Gap of the AKLT model on a decorated dice lattice

Put a spin 3/2 on each vertex of degree 3 and a spin 3 on each vertex of degree 6 of the dice lattice (the hubs), and 6 spins 1 along each edge. H sums, over neighbouring pairs, the projector on their highest total spin. Its unique ground state Ω has one spin-½ singlet on each bond. Bound the gap Δ on all large tori.

All bounds and ranges are rounded outwards (lower limits down, upper ones up). The percentage width comes from the printed bounds.

A star is a hub with ℓ sites on each leg. Its zero-energy states are labelled by a free spin ½ at the end of each leg. Their Gram matrix is the hub's symmetrizer, with each site multiplying its leg's σᶻ by −1/3 and σˣ, σʸ by −1/3. Normalized to mean 1, it has the eigenvalues
degree 3, ℓ = 1: 8/9 (×4), 10/9 (×4)
degree 3, ℓ = 2: 80/81 (×4), 82/81 (×4)
degree 6, ℓ = 1: 512/729 (×5), 1792/2187 (×27), 3968/3645 (×25), 8128/5103 (×7)
degree 6, ℓ = 2: 0.9634 (×5), 0.9795 (×27), 1.012 (×25), 1.062 (×7)

Neighbouring stars share 2ℓ − 6 sites. Let δ be the cosine of the least nonzero angle between their zero-energy spaces, which such Gram matrices determine. The projectors P on the stars' excited states obey {P,P′} ≥ −δ(tP + P′/t) for any t > 0, and other pairs commute. So ΣP has a gap of at least 1 − (3√2)δ:
ℓ | shared sites b | (1/3)ᵇ, for comparison | δ ≤ | 1 − (3√2)δ ≥ | seconds, including any work on the star's gap below
4 | 2 | 0.111 | 0.112 | 0.524 | 4
5 | 4 | 0.0123 | 0.0124 | 0.947 | 2
6 | 6 | 0.00137 | 0.00138 | 0.994 | 2

The star with ℓ = 1 can be diagonalized. Its lowest sectors:
degree | Sᶻ | states | zero modes | next level ≥
3 | 1/2 | 22 | 3 | 0.2834
3 | 3/2 | 17 | 1 | 0.2834
3 | 5/2 | 10 | 0 | 0.2834
3 | 7/2 | 4 | 0 | 1.1999
6 | 0 | 673 | 20 | 0.0664
6 | 1 | 644 | 15 | 0.0664
6 | 2 | 560 | 6 | 0.0664
6 | 3 | 435 | 1 | 0.0664
6 | 4 | 294 | 0 | 0.0664
6 | 5 | 168 | 0 | 0.3641
Longer legs are glued on one at a time, each sharing one site with the star. Parts with gaps e and e′, whose zero-energy spaces meet at cosine d, have a joint gap of at least [e + e′ − √((e − e′)² + 4ee′d²)]/2. A star's terms add up to at least eP, and no bond lies in more than two stars, so H ≥ (e/2)ΣP.
For ℓ = 4, a leg has e′ ≥ 0.4489. At degree 3 the steps have d ≤ 0.433, 0.386, 0.344 and leave e ≥ 0.19, 0.147, 0.123. At degree 6 the steps have d ≤ 0.493, 0.479, 0.462, 0.434, 0.388, 0.347 and leave e ≥ 0.0483, 0.0362, 0.0279, 0.0223, 0.0187, 0.0163. So Δ ≥ 0.0163 × 0.524/2 ≥ 0.00427.
For ℓ = 5, a leg has e′ ≥ 0.4132. At degree 3 the steps have d ≤ 0.431, 0.385, 0.34 and leave e ≥ 0.187, 0.144, 0.12. At degree 6 the steps have d ≤ 0.484, 0.469, 0.452, 0.431, 0.385, 0.341 and leave e ≥ 0.0487, 0.0369, 0.0287, 0.023, 0.0194, 0.017. So Δ ≥ 0.017 × 0.947/2 ≥ 0.00804.
For ℓ = 6, a leg has e′ ≥ 0.3984. At degree 3 the steps have d ≤ 0.431, 0.379, 0.335 and leave e ≥ 0.185, 0.143, 0.12. At degree 6 the steps have d ≤ 0.483, 0.469, 0.452, 0.431, 0.379, 0.335 and leave e ≥ 0.0487, 0.0368, 0.0286, 0.0229, 0.0194, 0.0171. So Δ ≥ 0.0171 × 0.994/2 ≥ 0.00849.

Upper bound. Act on Ω with Σ(−1)ⁱuᵢOᵢ over the spins 1 of one edge, which by symmetry gives a state orthogonal to it. On that edge and its two hubs, Ω is an unknown mixture within 18 zero-energy states, so the trial energy lies between the extreme eigenvalues of a problem of that size. Where O = Sᶻ and S⁺ share a u, only the better is listed:
O | u | trial energy
Sᶻ | 1, 1, 1, 1, 1, 1 | 0.368 to 0.425
Sᶻ | 3, 3, 3, 4, 1, 5 | 0.352 to 0.422
S⁺ | 1, 1, 1, 1, 1, 1 | 0.378 to 0.425

So the model is gapped, with 0.00849 ≤ Δ ≤ 0.422, a width of 98% of the upper bound.